Raising a lower bound a few operators at a time: 6 electrons in 6 orbitals of CrH(CO)₅⁺ with its C11–O12 bond stretched to 2.05 Å

CrH(CO)₅⁺, octahedral at the metal, with its C11–O12 bond stretched from 1.15 to 2.05 Å. We keep 6 electrons in 6 localized RHF/6-31G orbitals, and freeze the other 88. Filled in the mean field: 1 = σ(C11–O12), 2 = py(O12), 3 = pz(O12). Empty: 4 = pz(C11), 5 = p(C11), 6 = σ*(C11–O12).

Let a_p and b_p remove an up and a down electron from orbital p, and E_pq = a_p†a_q + b_p†b_q. Then H = Σ h_pq E_pq + ½ Σ (pq|rs) (E_pq E_rs − δ_qr E_ps) is defined by these rounded integrals, with h_pq = h_qp and (pq|rs) = (qp|rs) = (rs|pq). Any others are set to zero. That can drop small repulsion integrals, apart from their mean field, which we add to h. With that and the rounding, this H is only a model of the active space. Energies are in millihartree.
h11 = −2483, h22 = −3390, h33 = −3387, h44 = −2068, h55 = −2030, h66 = −3304, h16 = 420, h25 = 161, h34 = 166, h56 = 1
(11|11) = 534, (11|22) = 319, (11|33) = 319, (11|44) = 488, (11|55) = 479, (11|66) = 380, (22|22) = 771, (22|33) = 694, (22|44) = 247, (22|55) = 246, (22|66) = 675, (33|33) = 768, (33|44) = 251, (33|55) = 243, (33|66) = 674, (44|44) = 570, (44|55) = 505, (44|66) = 300, (55|55) = 549, (55|66) = 294, (66|66) = 736
(12|12) = 6, (13|13) = 6, (14|14) = 27, (15|15) = 26, (16|16) = 85, (23|23) = 38, (25|25) = 14, (26|26) = 36, (34|34) = 15, (36|36) = 36, (45|45) = 27, (46|46) = 9, (56|56) = 8
(11|16) = 74, (11|25) = 18, (11|34) = 19, (22|16) = −130, (22|25) = −72, (22|34) = −65, (33|16) = −129, (33|25) = −62, (33|34) = −75, (44|16) = 93, (44|25) = 28, (44|34) = 35, (55|16) = 91, (55|25) = 32, (55|34) = 29, (66|16) = −123, (66|25) = −54, (66|34) = −55
(12|15) = 5, (12|26) = −12, (12|56) = 4, (13|14) = 6, (13|36) = −12, (13|46) = 4, (14|46) = 13, (15|56) = 13, (16|25) = 28, (16|34) = 29, (23|24) = −5, (23|35) = −5, (23|45) = 2, (24|45) = 3, (25|34) = 12, (26|56) = −5, (35|45) = 3, (36|46) = −5

E₀ is the lowest energy of this finite-basis H for 6 electrons with total spin 0. ⟨H⟩ is linear in the moments γ_pq = ⟨E_pq⟩ and Γ(pq|rs) = ⟨E_pq E_rs⟩ − δ_qr γ_ps, the spin-free one- and two-electron reduced density matrices (RDMs). As H is real, we can take the state to be real, with γ_pq = γ_qp and Γ(pq|rs) = Γ(rs|pq) = Γ(qp|sr). Minimizing ⟨H⟩ over all values of the moments that meet a chosen set of necessary conditions is a semidefinite program, and gives a lower bound (the variational 2-RDM method, or bootstrap).

Our operators are the excitations E_pq, the triplet excitations M_pq = √6 b_p†a_q, the singlet pairs S_pq = b_q a_p + b_p a_q, the triplet pairs T_pq = √6 a_q a_p, the hole pairs S† and T†, and c_p = √2 a_p and c†. The square roots only clear fractions. Averaging a state over all directions of its spin leaves γ and Γ unchanged, so we always do so, for trial states too. Then γ and Γ determine the averages of our operators' products. Normal ordering gives
⟨E_pq†E_rs⟩ = δ_pr γ_qs + Γ(qp|rs)
⟨M_pq†M_rs⟩ = 3δ_pr γ_qs − Γ(qp|rs) − 2Γ(qs|rp)
⟨S_pq†S_rs⟩ = Γ(pr|qs) + Γ(ps|qr)
⟨T_pq†T_rs⟩ = Γ(pr|qs) − Γ(ps|qr)
For holes, add 2δ_pq w_rs + 2δ_rs w_pq − δ_ps w_rq − δ_rq w_ps to each Γ(pq|rs), where w = δ − γ.

The N-representability conditions that we impose are:
- Sum rules, two for the number of electrons and one for the total spin: Σ γ_pp = 6, Σ_r Γ(pq|rr) = 5γ_pq and Σ_r Γ(pr|rq) = −γ_pq.
- Box bounds: 0 ≤ γ_pp ≤ 2, 0 ≤ Γ(pp|qq) ≤ 4, and any other γ is within ±1 and Γ within ±2.
- ⟨A†A⟩ ≥ 0 for each single operator A above.
- The square O†O has ⟨O†O⟩ ≥ 0 for every real combination O of the operators in a chosen basis, so that their moment matrix ⟨A†B⟩ is positive semidefinite. It has a block for each type of operator, and the constant 1 counts as type E. Complete blocks give the P (S, T), Q (S†, T†) and G (E, M) conditions.

This H is small enough to diagonalize, so we do that first. To make a trial state, we take the main kets of the exact lowest state, and optimize and round their amplitudes. This trial state, which we don't normalize, gives an upper bound. In its kets, pq creates the singlet pair a_p†b_q† + a_q†b_p†, and pp creates a_p†b_p†.
ψ = 50|11 22 33⟩ + 34|11 22 34⟩ − 33|16 22 34⟩ − 21|16 25 33⟩ + 20|11 25 33⟩ − 17|16 22 33⟩ − 11|14 22 36⟩ − 7|15 26 33⟩ + 7|25 34 66⟩ − 5|11 22 44⟩ − 5|22 33 66⟩ − 4|11 22 66⟩ − 4|11 33 66⟩ + 3|16 24 35⟩ + 3|22 44 66⟩ + 2|11 23 45⟩ − 2|11 33 55⟩ + 2|16 22 44⟩ − 2|22 34 66⟩ + 2|23 45 66⟩
Its energy is U ≈ −11342.928, and its correlation energy, counted from its first ket, is 124. The orbitals hold 1.49, 1.78, 1.46, 0.53, 0.21 and 0.52 electrons, each rounded separately. By the gap we mean U minus the lower bound, and by a gain or loss a rise or fall of the lower bound. We also solve with complete blocks beforehand, and use that bound and E₀ to judge our progress and decide when to stop.

We start from 21 operators, and add 19 by a quick search that, after each solve, takes the candidate with the highest estimated gain per operator. That gives this basis:
Block E: 1, E11, E16, E25, E34, E44, E52, E55, E61, E66
Block M: M11, M16, M22, M25, M33, M34, M61, M66
Block S: S11, S16, S25, S33, S34, S44, S55, S66
Block S†: S11†, S16†, S22†, S25†, S33†, S34†, S66†
Block T: T16, T25
Block T†: T16†
Block c: c1, c6
Block c†: c1†, c6†
The bound is then −11500.3.

At each step we look for single operators or small groups that would rule out the current minimizer, and shortlist them, mainly by cheap estimates that use ψ. We try each candidate by solving again, and keep the one that raises the bound most per operator. Those that we show or work through are picked afterwards: the winner, and a sample that favours large gains and violations. Choices are made before rounding, and ties or very near ties are broken arbitrarily. Gains, losses and computed bounds follow from the rounded gaps, so a very small gain or loss shows as zero. Moments, matrix entries, weights and other diagnostics are each rounded from unrounded values, so they can disagree in the last digits, or show as zero when small. Numbers are computed in floating point unless they are called proved. Proved bounds are rounded outwards, and the windows between them come from the printed numbers, as do percentages. By the minimizer we mean the optimal moments, taken near their analytic centre if they aren't unique.

In tables, O combines the new operators, and perhaps some already in the basis, so that its square has a negative average at the minimizer.

Steps 1 to 3, showing only what we keep:
step | gap | add | O | ⟨O†O⟩ | in ψ | gain
1 | 157.4 | E43 | E16 + 0.8 E11 + 0.7 E43 | −1.0 | 1.5 | 61.4
2 | 96.0 | T34 | T16 + T34 | −7.9 | 0.14 | 22.1
3 | 73.9 | E22 | E11 + 0.9 E16 − 0.7 E22 | −1.1 | 0.25 | 6.1

The dual solution is a certificate: it writes ⟨H⟩ as the bound plus nonnegative terms, such as weighted squares. A term's slack is its value in ψ, so the slacks add up to the gap and show where the bound, or ψ, falls short. In a tight certificate, an operator's square can therefore have a large weight only if the operator nearly annihilates ψ. A certificate's split into squares isn't unique, so squares that we quote in different places can come from different splits.

Step 4. The gap is 67.8. We try 30 candidates, and show 5.
Terms with most slack, taking at most one from each block: the square of E44 + 0.97 E55 + 0.88 E11 − 1.93 + … with weight 287 has 16; the square of M16 + 0.58 M33 + 0.55 M22 + 0.44 M11 + … with weight 26 has 15; the square of S16 + 0.92 S11 + 0.51 S55 + 0.5 S44 + … with weight 12 has 5.
The off-diagonal moments that lower the minimizer's energy most, relative to ψ, are Γ(16|22) = −0.84 (−1.03 in ψ; coefficient −260 in ⟨H⟩, counting every term with this moment), Γ(16|55) = −0.25 (−0.14 in ψ; coefficient 182 in ⟨H⟩), γ34 = 0.38 (0.43 in ψ; coefficient 332 in ⟨H⟩) and Γ(22|25) = 0.39 (0.30 in ψ; coefficient −144 in ⟨H⟩).
Gains from some candidates: E14, E31 and E36 → 4.0; E56 → 0.3; M24 and M35 → 1.7; M55 and M65 → 0.4; S22 → 2.3.
A larger group can help where its members can't. So when progress is slow, we may also add many of a block's operators at once, and repeatedly drop those that the certificate needs least. Of the groups along the way that are small enough for one step (never over 14) and keep over 15% of the gain that the pruning starts with, we take the one that gains most per operator. Blocks that are hardly violated or lack fewer than four operators are left out. A dash means that the operators added gain too little to be worth pruning, or that pruning left no such group.
block | lowest eigenvalue if complete | missing operators | gain from all | group left by pruning | its gain | per operator
E | −2.2 | 25 | 38.8 | E12, E13, E14, E15, E33, E62, E63, E64, E65 | 30.0 | 3.3
M | −2.7 | 28 | 15.5 | M14, M15, M21, M26, M31, M36, M62, M64, M65 | 8.6 | 1.0
S | −1.7 | 13 | 31.6 | S14, S15, S46, S56 | 24.5 | 6.1
S† | −0.72 | 14 | 30.6 | S12†, S13†, S26†, S36† | 25.2 | 6.3
T | −1.5 | 12 | 10.5 | T12, T13, T14, T15, T26, T36 | 7.4 | 1.2
T† | −1.4 | 14 | 10.1 | T14†, T15†, T26†, T36†, T46†, T56† | 7.9 | 1.3
c | −0.57 | 4 | 0.9 | – | – | –
We keep S12†, S13†, S26† and S36†.

Step 5. The gap is 42.6. We try 29 candidates, and show 10.
Slack in each block or other part of the certificate, leaving out any that rounds to zero: box bounds 2.2, single operators 2.6, E 17.4, M 7.8, S 4.7, S† 6.6, T 0.5, T† 0.8.
Terms with most slack: the square of E44 + 0.98 E55 + 0.9 E11 − 2.02 + … with weight 263 has 10; the square of M34 + 0.77 M25 − 0.65 M11 − 0.48 M16 + … with weight 11 has 5; the square of S44 + 0.95 S16 + 0.94 S55 + 0.89 S11 + … with weight 6.4 has 2.7.
Off the diagonal, the energy is lowered most by Γ(22|25) = 0.41 (0.30 in ψ; coefficient −144 in ⟨H⟩), Γ(16|25) = −0.76 (−0.46 in ψ; coefficient 56 in ⟨H⟩), Γ(16|34) = −0.85 (−0.58 in ψ; coefficient 58 in ⟨H⟩) and Γ(25|33) = 0.65 (0.56 in ψ; coefficient −124 in ⟨H⟩).
add | O | ⟨O†O⟩ | in ψ | gain
E56 | E55 + 0.9 E56 | −1.9 | 0.64 | 0.5
M15 | M16 + 0.9 M15 | −2.3 | 0.43 | 0.0
M24, M35 | M24 + M35 | −1.6 | 0.03 | 1.0
M52 | M25 − 0.3 M52 | −0.30 | 0.44 | 1.5
M56 | M66 − 0.8 M56 + 0.5 M61 | −1.6 | 1.2 | 0.0
M65 | M65 + 0.9 M66 + 0.6 M11 | −2.5 | 0.66 | 0.0
S22 | S55 + 0.3 S22 | −0.22 | 0.26 | 1.8
S44† | S11† + 0.7 S34† + 0.4 S44† | −0.30 | 0.31 | 0.7
S55† | S22† + 0.3 S55† | −0.23 | 0.27 | 1.6
c5 | c5 + 0.9 c6 | −1.0 | 0.64 | 1.2
We keep S22, which takes a singlet pair from py(O12). The new certificate has S22 in the square of S55 + 0.62 S66 − 0.52 S25 + 0.34 S22 + …, with weight 3.9, and its cross terms with S22 supply 5.2 of the coefficient 14 of Γ(25|25) in ⟨H⟩.

Step 6. The gap is 40.8. We try 36 candidates, and show 5.
Gains from some candidates: M65 → 0.0; S26 → 1.2; S56† → 0.7; T35 and T36 → 0.0; c5 → 1.2.
We again try pruning whole blocks.
block | lowest eigenvalue if complete | missing operators | gain from all | group left by pruning | its gain | per operator
E | −2.1 | 25 | 15.9 | E12, E13, E14, E15, E33, E62, E63, E64, E65 | 9.4 | 1.0
M | −2.6 | 28 | 6.2 | M14, M15, M21, M26, M31, M36, M51, M64, M65 | 1.8 | 0.20
S | −1.3 | 12 | 5.2 | S14, S15, S46, S56 | 2.1 | 0.53
S† | −0.70 | 10 | 4.3 | S23†, S35†, S44†, S46†, S55†, S56† | 4.0 | 0.67
T | −1.5 | 12 | 4.2 | T12, T13, T14, T15, T24, T26, T35, T36, T45, T46, T56 | 4.2 | 0.38
T† | −1.5 | 14 | 2.9 | – | – | –
c | −0.67 | 4 | 1.2 | – | – | –
We keep S26, which takes a singlet pair from py(O12) and σ*(C11–O12).

Step 7. The gap is 39.6. We try 47 candidates, and show 4.
Gains from some candidates: E13, E14 and E63 → 1.8; M65 → 0.0; S44† → 0.9; S44†, S55† and S56† → 2.8.
We again try pruning whole blocks.
block | lowest eigenvalue if complete | missing operators | gain from all | group left by pruning | its gain | per operator
E | −0.89 | 25 | 14.7 | E12, E13, E14, E15, E33, E62, E63, E64, E65 | 8.3 | 0.92
M | −1.1 | 28 | 5.0 | M14, M15, M21, M26, M31, M36, M64, M65 | 1.0 | 0.13
S | −0.64 | 11 | 4.0 | S14, S15, S46, S56 | 2.4 | 0.60
S† | −0.45 | 10 | 4.5 | S23†, S35†, S44†, S46†, S55†, S56† | 4.2 | 0.70
T | −0.83 | 12 | 3.0 | T12, T13, T14, T15, T24, T26, T35, T36, T45, T46, T56 | 3.0 | 0.27
T† | −0.81 | 14 | 2.4 | T12†, T13†, T14†, T15†, T26†, T36†, T46†, T56† | 2.2 | 0.28
c | −0.17 | 4 | 0.1 | – | – | –
We keep E12, E13, E14, E15, E33, E62, E63, E64 and E65.

Step 8. The gap is 31.3. We try 30 candidates, and show 8.
Terms with most slack: the square of E33 + E22 + 0.95 E66 − 4.01 + … with weight 304 has 7; the square of S44 + 0.91 S55 + 0.85 S16 + 0.78 S11 + … with weight 6.9 has 2.5.
Off the diagonal, the energy is lowered most by Γ(34|66) = 0.40 (0.17 in ψ; coefficient −110 in ⟨H⟩), Γ(25|66) = 0.36 (0.13 in ψ; coefficient −108 in ⟨H⟩) and Γ(16|22) = −0.94 (−1.03 in ψ; coefficient −260 in ⟨H⟩).
The minimizer has γ26 = −0.07 (0.00 in ψ; coefficient 0 in ⟨H⟩) and Γ(12|61) = −0.12 (0.00 in ψ; coefficient 0 in ⟨H⟩). For A = T16† and B = T12†,
⟨A†A⟩ = 6 − 3γ11 − 3γ66 + Γ(11|66) − Γ(16|61) = 0.05
⟨A†B⟩ = −3γ26 + Γ(11|26) − Γ(12|61) = 0.40, ⟨B†B⟩ = 6 − 3γ11 − 3γ22 + Γ(11|22) − Γ(12|21) = 0.27
So O = A − 0.8B has ⟨O†O⟩ = −0.42, against 0.19 in ψ.
Adding T12† gains 0.1.
Other candidates:
add | O | ⟨O†O⟩ | in ψ | gain
E36 | E36 − 0.4 E64 + 0.2 E63 | −0.068 | 0.11 | 1.3
M15 | M25 + 0.9 M15 + 0.5 M66 | −1.1 | 0.55 | 0.4
M21 | M21 + 0.9 M11 + 0.9 M66 | −1.6 | 0.63 | 0.3
M44 | M34 − 0.7 M44 − 0.6 M33 − 0.2 M11 | −0.12 | 0.20 | 0.3
M65 | M65 + M66 + 0.6 M61 | −2.9 | 0.69 | 0.5
S14† | S13† − S36† + 0.9 S14† | −0.57 | 0.13 | 2.7
T15 | T16 + 0.7 T15 | −0.74 | 0.33 | 0.4
We keep S14†, which puts a singlet pair into σ(C11–O12) and pz(C11). The new certificate has S14† in the square of S36† − 0.77 S13† − 0.43 S14†, with weight 16, and its cross terms with S14† supply 11 of the coefficient 38 of Γ(11|34) in ⟨H⟩.

Step 9. The gap is 28.61. We try 30 candidates, and show 8.
Slack by part: single operators 1.6, E 16.0, M 1.8, S 4.6, S† 4.1, T 0.5.
(a) The minimizer has Γ(16|52) = 0.24 (−0.06 in ψ; coefficient 56 in ⟨H⟩) and Γ(11|22) = 2.44 (2.69 in ψ). For A = S12†, B = S26† and C = S15†,
⟨A†A⟩ = 2 − γ11 − γ22 + Γ(11|22) + Γ(12|21) = 0.23
⟨A†B⟩ = −γ16 + Γ(12|26) + Γ(16|22) = 0.17, ⟨B†B⟩ = 2 − γ22 − γ66 + Γ(22|66) + Γ(26|62) = 0.13
⟨A†C⟩ = −γ25 + Γ(11|25) + Γ(12|51) = −0.30, ⟨B†C⟩ = Γ(12|56) + Γ(16|52) = 0.11, ⟨C†C⟩ = 2 − γ11 − γ55 + Γ(11|55) + Γ(15|51) = 0.30
So O = A − 0.9B + 0.8C has ⟨O†O⟩ = −0.42, against 0.18 in ψ.
Adding S15† gains 2.25.
(b) The minimizer has Γ(12|55) = 0.25 (0.00 in ψ; coefficient 0 in ⟨H⟩) and Γ(16|65) = 0.41 (0.00 in ψ; coefficient 0 in ⟨H⟩). For A = M25, B = M15 and C = M66,
⟨A†A⟩ = 3γ55 − 2Γ(22|55) − Γ(25|52) = 0.10
⟨A†B⟩ = −2Γ(12|55) − Γ(15|52) = −0.50, ⟨B†B⟩ = 3γ55 − 2Γ(11|55) − Γ(15|51) = 0.54
⟨A†C⟩ = −Γ(25|66) − 2Γ(26|65) = −0.26, ⟨B†C⟩ = −Γ(15|66) − 2Γ(16|65) = −0.80, ⟨C†C⟩ = 3γ66 − 3Γ(66|66) = 1.38
So O = A + 0.9B + 0.5C has ⟨O†O⟩ = −1.0, against 0.55 in ψ.
Adding M15 gains 0.36.
(c) The minimizer has Γ(26|43) = 0.79 (0.00 in ψ; coefficient 0 in ⟨H⟩), γ44 = 0.47, γ66 = 0.55, Γ(26|62) = −0.55 and Γ(34|43) = 0.37. For O = E26 − 0.6 E34,
⟨O†O⟩ = [γ66 + Γ(26|62)] + 0.36[γ44 + Γ(34|43)] − 1.2Γ(26|43) = 0.00 + 0.30 − 0.95 = −0.65, against 0.38 in ψ.
Adding E26 gains 1.29.
Gains from other candidates: E31 → 0.65; E36 → 1.10; M65 → 0.47; S24† → 0.00; T15 → 0.40.
We keep S15†, which puts a singlet pair into σ(C11–O12) and p(C11).

Step 10. The gap is 26.36. We try 30 candidates, and show 13.
(a) The minimizer has γ12 = 0.22 (0.00 in ψ; coefficient 0 in ⟨H⟩). For A = T16† and B = T26†,
⟨A†A⟩ = 6 − 3γ11 − 3γ66 + Γ(11|66) − Γ(16|61) = 0.07
⟨A†B⟩ = −3γ12 + Γ(12|66) − Γ(16|62) = −0.81, ⟨B†B⟩ = 6 − 3γ22 − 3γ66 + Γ(22|66) − Γ(26|62) = 0.68
So O = A + 0.7B has ⟨O†O⟩ = −0.73, against 0.32 in ψ.
Adding T26† gains 0.10.
(b) The minimizer has Γ(13|14) = −0.13 (0.00 in ψ; coefficient 12 in ⟨H⟩) and Γ(14|14) = −0.12 (0.00 in ψ; coefficient 27 in ⟨H⟩). For A = S11†, B = S34† and C = S44†,
⟨A†A⟩ = 4 − 4γ11 + 2Γ(11|11) = 0.16
⟨A†B⟩ = 2Γ(13|14) = −0.27, ⟨B†B⟩ = 2 − γ33 − γ44 + Γ(33|44) + Γ(34|43) = 0.83
⟨A†C⟩ = 2Γ(14|14) = −0.24, ⟨B†C⟩ = −2γ34 + 2Γ(34|44) = −1.00, ⟨C†C⟩ = 4 − 4γ44 + 2Γ(44|44) = 2.14
So O = A + 0.7B + 0.4C has ⟨O†O⟩ = −0.22, against 0.31 in ψ.
Adding S44† gains 0.90.
(c) The minimizer has Γ(14|63) = −0.081 (−0.01 in ψ; coefficient 0 in ⟨H⟩), Γ(36|63) = −0.53 (−0.48 in ψ; coefficient 36 in ⟨H⟩), γ44 = 0.49, γ66 = 0.53 and Γ(14|41) = −0.46. For O = E36 + 0.8 E14,
⟨O†O⟩ = [γ66 + Γ(36|63)] + 0.64[γ44 + Γ(14|41)] + 1.6Γ(14|63) = 0.000 + 0.019 − 0.130 = −0.111, against 0.058 in ψ.
Adding E36 gains 0.93.
Gains from other candidates: E26 → 0.86; E31 → 0.57; E41 → 0.22; M23 and M64 → 0.00; M56 → 0.18; M65 → 0.29; S24† → 0.00; S55† → 0.44; T15 → 0.27; T15† and T25† → 0.03.
We keep E36, which moves an electron from σ*(C11–O12) to pz(O12). The new certificate has E36 in the square of E36 − 0.69 E64 + 0.6 E63 − 0.58 E13 + …, with weight 7.4, and its cross terms with E36 supply 8.9 of the coefficient 36 of Γ(36|36) in ⟨H⟩.

Step 11. The gap is 25.43. We try 30 candidates, and show 10.
(a) The minimizer has Γ(16|65) = 0.39 (0.00 in ψ; coefficient 0 in ⟨H⟩). For A = M15, B = M66 and C = M61,
⟨A†A⟩ = 3γ55 − 2Γ(11|55) − Γ(15|51) = 0.49
⟨A†B⟩ = −Γ(15|66) − 2Γ(16|65) = −0.78, ⟨B†B⟩ = 3γ66 − 3Γ(66|66) = 1.42
⟨A†C⟩ = −3Γ(15|16) = −0.16, ⟨B†C⟩ = 3γ16 − 3Γ(16|66) = −1.81, ⟨C†C⟩ = 3γ11 − 2Γ(11|66) − Γ(16|61) = 3.00
So O = A + B + 0.6C has ⟨O†O⟩ = −0.93, against 0.64 in ψ.
Adding M15 gains 0.27.
(b) The minimizer has Γ(26|43) = 0.53 (0.00 in ψ; coefficient 0 in ⟨H⟩) and γ56 = −0.31 (0.00 in ψ; coefficient 2 in ⟨H⟩). For A = E26, B = E34 and C = E25,
⟨A†A⟩ = γ66 + Γ(26|62) = 0
⟨A†B⟩ = Γ(26|43) = 0.53, ⟨B†B⟩ = γ44 + Γ(34|43) = 0.85
⟨A†C⟩ = γ56 + Γ(25|62) = −0.20, ⟨B†C⟩ = Γ(25|43) = 0.61, ⟨C†C⟩ = γ55 + Γ(25|52) = 0.53
So O = A − 0.7B + 0.6C has ⟨O†O⟩ = −0.89, against 0.16 in ψ.
Adding E26 gains 0.93.
Gains from other candidates: E24 → 0.00; M56 → 0.28; M65 → 0.41; S12 → 0.08; S44† → 0.92; T15 → 0.35; T26 → 0.11; T26† → 0.18.
We keep E26, which moves an electron from σ*(C11–O12) to py(O12). The new certificate has E26 in the square of E26 − 0.76 E65 − 0.54 E12 + 0.49 E15 + …, with weight 6.1, and its cross terms with E26 supply −9.3 of the coefficient −10 of Γ(26|56) in ⟨H⟩.

Step 12. The gap is 24.50. We try 29 candidates, and show 9.
add | O | ⟨O†O⟩ | in ψ | gain
E31 | E36 + 0.3 E31 + 0.1 E63 | −0.030 | 0.062 | 0.31
E41 | E36 − 0.8 E14 − 0.3 E41 + 0.2 E63 | −0.063 | 0.072 | 0.43
E56 | E55 + 0.9 E56 − 0.6 E66 + 0.5 E34 | −0.35 | 0.81 | 0.37
M21 | M34 + 0.7 M21 | −0.33 | 0.27 | 0.13
M65 | M65 + 0.9 M66 + 0.5 M61 | −1.4 | 0.63 | 0.28
S56 | S55 + 0.9 S56 − 0.8 S66 | −0.52 | 0.18 | 0.19
S24† | S24† − 0.7 S13† + 0.7 S14† | −0.55 | 0.65 | 0.00
S44† | S34† + 0.9 S11† + 0.9 S15† + 0.5 S44† | −0.53 | 0.86 | 0.87
T12, T15, T26 | T16 + 0.9 T15 − 0.3 T12 + 0.3 T26 | −1.0 | 0.32 | 0.35
We keep S44†, which puts a singlet pair into pz(C11). The new certificate has S44† in the square of S11† + 0.98 S33† − 0.63 S22† + 0.2 S44† + …, with weight 5.3, and its cross terms with S44† supply 4.1 of the coefficient 27 of Γ(14|14) in ⟨H⟩.

Step 13. The gap is 23.63. We try 48 candidates, and show 9.
(a) The minimizer has Γ(12|34) = 0.47 (0.00 in ψ; coefficient 0 in ⟨H⟩), γ11 = 1.46, γ44 = 0.49, Γ(11|22) = 2.55, Γ(12|21) = −1.16, Γ(14|32) = 0, Γ(33|44) = 0.47 and Γ(34|43) = 0.40. For O = M34 + 0.7 M21,
⟨O†O⟩ = [3γ44 − 2Γ(33|44) − Γ(34|43)] + 0.49[3γ11 − 2Γ(11|22) − Γ(12|21)] − 1.4[Γ(12|34) + 2Γ(14|32)] = 0.13 + 0.22 − 0.66 = −0.31, against 0.27 in ψ.
Adding M21 gains 0.12.
(b) The minimizer has γ12 = 0.16 (0.00 in ψ; coefficient 0 in ⟨H⟩). For A = T16† and B = T26†,
⟨A†A⟩ = 6 − 3γ11 − 3γ66 + Γ(11|66) − Γ(16|61) = 0.04
⟨A†B⟩ = −3γ12 + Γ(12|66) − Γ(16|62) = −0.47, ⟨B†B⟩ = 6 − 3γ22 − 3γ66 + Γ(22|66) − Γ(26|62) = 0.70
So O = A + 0.5B has ⟨O†O⟩ = −0.26, against 0.21 in ψ.
Adding T26† gains 0.12.
(c) The minimizer has Γ(22|22) = 1.40 (1.57 in ψ). For A = S22†, B = S55† and C = S66†,
⟨A†A⟩ = 4 − 4γ22 + 2Γ(22|22) = 0.038
⟨A†B⟩ = 2Γ(25|25) = −0.28, ⟨B†B⟩ = 4 − 4γ55 + 2Γ(55|55) = 2.93
⟨A†C⟩ = 2Γ(26|26) = −0.25, ⟨B†C⟩ = 2Γ(56|56) = 0.05, ⟨C†C⟩ = 4 − 4γ66 + 2Γ(66|66) = 1.95
So O = A + 0.1B + 0.1C has ⟨O†O⟩ = −0.018, against 0.037 in ψ.
Adding S55† gains 0.61.
Gains from other candidates: E51 → 0.42; M51 → 0.06; M65 → 0.26; S13, S35 and S36 → 0.00; T12, T15 and T26 → 0.30; T15 → 0.21.
We keep S55†, which puts a singlet pair into p(C11). The new certificate has S55† in the square of S11† + 0.74 S22† − 0.7 S16† + 0.12 S55† + …, with weight 8.5, and its cross terms with S55† supply 3.9 of the coefficient 26 of Γ(15|15) in ⟨H⟩.

Steps 14 and 15, showing only what we keep:
step | gap | add | O | ⟨O†O⟩ | in ψ | gain
14 | 23.02 | E21 | E21 − 0.9 E34 + 0.7 E16 + 0.5 E11 | −0.29 | 0.74 | 0.36
15 | 22.66 | E31 | E36 + 0.3 E31 + 0.1 E63 | −0.046 | 0.062 | 0.37

At step 14 we also tried adding many operators at once and pruning them, but got no better small group. With 26 operators added, the bound is −11365.22 and the gap is 22.29. We stop here, after trying two more steps and undoing them, because they gain little per operator. The first one's best candidate, T34†, would gain only 0.23. Adding many operators at once and pruning them gives no better small group.

Gains from completing one block: E → 1.47; M → 1.48; S → 1.18; S† → 0.43; T → 0.19; T† → 0.30.
Completing every block, which gives all of P, Q and G, would leave a gap of 18.47. Adding the T1 and T2 conditions as well, ⟨O†O + OO†⟩ ≥ 0 for every cubic O, would leave 7.19.

The sum-of-squares certificate for the conditions that we chose, rounded to rational numbers and verified in exact arithmetic, proves E₀ ≥ −11365.23. These are some of its main squares:
weight | operator | slack
323 | E33 + 0.95 E22 + 0.91 E66 − 3.93 + … | 5.3
44 | E66 − 0.48 E16 + 0.41 E11 − 1.62 + … | 1.1
18 | S11† − 0.59 S16† + 0.48 S66† + 0.1 S25† + … | 1.4
18 | S36† − 0.89 S13† − 0.38 S14† | 0.8
18 | M34 + 0.35 M11 − 0.31 M61 + 0.23 M22 + … | 0.5
8.2 | E65 + 0.86 E12 − 0.71 E62 − 0.62 E26 + … | 1.9
The sum E11 + E66 counts the electrons in σ(C11–O12) and σ*(C11–O12) together, and that number fluctuates much less than its parts: its variance is 0.011 in ψ, against 0.29 for E66 alone.
The operator S16† − 0.5 S66† puts an electron into the combination of orbitals φ1 − 0.5φ6 (where φ_p is orbital p), which already holds 1.76 electrons. So its square averages to only 0.15 in ψ, against 0.87 for S16† alone.
To see why S36† and S13† go together, note that S36†|11 22 34⟩ = −S13†|16 22 34⟩. These kets have amplitudes 34 and −33 in ψ, so they cancel in S36† − S13†. Its square averages to 0.064 in ψ, against 0.24 for S36† alone.

With the trial state, we have proved −11365.23 ≤ E₀ ≤ −11342.92, a window of 22.31, or 18% of ψ's correlation energy. Our earlier diagonalization gave E₀ ≈ −11345.50, so the lower bound is off by 19.73 and the upper by 2.58.